Temple's inequality by Wick ordering in two dimensions

(a) A particle in two dimensions has H = −∇² + V with V = x⁴/2 − x²y²/10 + y⁴/10 + y² (ħ²/2m = 1). E₀ is its lowest energy. Enclose E₀ from the mean and variance of H in a Gaussian.
(b) As in (a), with V = x⁴/2 − x²y²/5 + y⁴/10 + y².
(c) As in (a), with V = x⁴/2 − x²y²/4 + y⁴/10 + y².

Bounds are rounded outwards (lower ones down, upper ones up), and energy variances are rounded up. Gaps and percentages come from the rounded numbers as printed.

(a) The ground state is unchanged by every reversal of coordinates that keeps V; let E₁ be the next such level. With V₀ = x² + y²,
  V − V₀ = (1/2)(x² − y²/10 − 1)² + (19/200)(y² − 10/19)² − 10/19
V₀'s first such excited state is the one that grows as x² times its Gaussian, at 1 + 1 + 2 + 2 = 6, so E₁ ≥ 6 − 10/19 > 27/5 = ρ. If E₁ ≥ ρ, then (H − E₀)(H − ρ) ≥ 0, so a state of mean energy η < ρ and variance σ² gives Temple's bounds η − σ²/(ρ − η) ≤ E₀ ≤ η.

If a Gaussian φ² gives x the variance α, the Wick powers :x²: = x² − α, :x³: = x³ − 3αx and :x⁴: = x⁴ − 6αx² + 3α² are orthogonal, with ⟨(:xⁿ:)²⟩ = n!αⁿ. Mixed powers are their products. In them, the constant term of Hφ/φ is η and the rest gives σ².

Take φ = e^(−x²/2 − y²/2), with variances (1/2, 1/2). Then
  Hφ/φ = x⁴/2 − x²y²/10 + y⁴/10 − x² + 2
    = (1/2):x⁴: − (1/10):x²y²: + (1/10):y⁴: + (9/20):x²: + (1/4):y²: + 77/40
  σ² = (1/2)²(3/2) + (1/10)²(1/4) + (1/10)²(3/2) + (9/20)²(1/2) + (1/4)²(1/2) ≤ 0.525
with 71% of that from :x⁴:. So η = 77/40 and E₀ ≥ 77/40 − 0.525/(27/5 − 77/40) = 9863/5560 > 1.773.

Take φ = e^(−3x²/5 − y²/2), with variances (5/12, 1/2). Then
  Hφ/φ = x⁴/2 − x²y²/10 + y⁴/10 − 36x²/25 + 11/5
    = (1/2):x⁴: − (1/10):x²y²: + (1/10):y⁴: − (6/25):x²: + (31/120):y²: + 919/480
  σ² = (1/2)²(625/864) + (1/10)²(25/144) + (1/10)²(3/2) + (6/25)²(25/72) + (31/120)²(1/2) ≤ 0.251
with 72% of that from :x⁴:. So η = 919/480 and E₀ ≥ 919/480 − 0.251/(27/5 − 919/480) > 1.842.

So 1.842 ≤ E₀ ≤ 1.915, a gap of 3.9% of the zero-point energy. Numerically (uncertified) E₀ ≈ 1.8861. On the same scale the lower bounds 1.773 and 1.842 miss it by 6.0% and 2.3%, and the upper bounds 1.925 and 1.915 by 2.1% and 1.5%.

(b) With V₀ = x² + y²,
  V − V₀ = (1/2)(x² − y²/5 − 1)² + (2/25)(y² − 5/4)² − 5/8
V₀'s first such excited state is the one that grows as x² times its Gaussian, at 1 + 1 + 2 + 2 = 6, so E₁ ≥ 6 − 5/8 = 43/8 = ρ.

Take φ = e^(−x²/2 − y²/2), with variances (1/2, 1/2). Then
  Hφ/φ = x⁴/2 − x²y²/5 + y⁴/10 − x² + 2
    = (1/2):x⁴: − (1/5):x²y²: + (1/10):y⁴: + (2/5):x²: + (1/5):y²: + 19/10
  σ² = (1/2)²(3/2) + (1/5)²(1/4) + (1/10)²(3/2) + (2/5)²(1/2) + (1/5)²(1/2) ≤ 0.5
with 75% of that from :x⁴:. So η = 19/10 and E₀ ≥ 19/10 − 0.5/(43/8 − 19/10) = 2441/1390 > 1.756.

Take φ = e^(−5x²/8 − y²/2), with variances (2/5, 1/2). Then
  Hφ/φ = x⁴/2 − x²y²/5 + y⁴/10 − 25x²/16 + 9/4
    = (1/2):x⁴: − (1/5):x²y²: + (1/10):y⁴: − (37/80):x²: + (11/50):y²: + 19/10
  σ² = (1/2)²(384/625) + (1/5)²(4/25) + (1/10)²(3/2) + (37/80)²(8/25) + (11/50)²(1/2) ≤ 0.268
with 57% of that from :x⁴:. So η = 19/10 and E₀ ≥ 19/10 − 0.268/(43/8 − 19/10) = 12669/6950 > 1.822.

So 1.822 ≤ E₀ ≤ 1.900, a gap of 4.2% of the zero-point energy. Numerically (uncertified) E₀ ≈ 1.8643. On the same scale the lower bounds 1.756 and 1.822 miss it by 5.8% and 2.3%, and the upper bounds 1.900 and 1.900 by 1.9% and 1.9%.

(c) With V₀ = x² + y²,
  V − V₀ = (1/2)(x² − y²/4 − 1)² + (11/160)(y² − 20/11)² − 8/11
V₀'s first such excited state is the one that grows as x² times its Gaussian, at 1 + 1 + 2 + 2 = 6, so E₁ ≥ 6 − 8/11 > 26/5 = ρ.

Take φ = e^(−x²/2 − y²/2), with variances (1/2, 1/2). Then
  Hφ/φ = x⁴/2 − x²y²/4 + y⁴/10 − x² + 2
    = (1/2):x⁴: − (1/4):x²y²: + (1/10):y⁴: + (3/8):x²: + (7/40):y²: + 151/80
  σ² = (1/2)²(3/2) + (1/4)²(1/4) + (1/10)²(3/2) + (3/8)²(1/2) + (7/40)²(1/2) ≤ 0.492
with 76% of that from :x⁴:. So η = 151/80 and E₀ ≥ 151/80 − 0.492/(26/5 − 151/80) > 1.738.

Take φ = e^(−5x²/8 − y²/2), with variances (2/5, 1/2). Then
  Hφ/φ = x⁴/2 − x²y²/4 + y⁴/10 − 25x²/16 + 9/4
    = (1/2):x⁴: − (1/4):x²y²: + (1/10):y⁴: − (39/80):x²: + (1/5):y²: + 189/100
  σ² = (1/2)²(384/625) + (1/4)²(4/25) + (1/10)²(3/2) + (39/80)²(8/25) + (1/5)²(1/2) ≤ 0.275
with 56% of that from :x⁴:. So η = 189/100 and E₀ ≥ 189/100 − 0.275/(26/5 − 189/100) = 59809/33100 > 1.806.

So 1.806 ≤ E₀ ≤ 1.888, a gap of 4.4% of the zero-point energy. Numerically (uncertified) E₀ ≈ 1.8529. On the same scale the lower bounds 1.738 and 1.806 miss it by 6.2% and 2.5%, and the upper bounds 1.888 and 1.890 by 1.9% and 2.0%.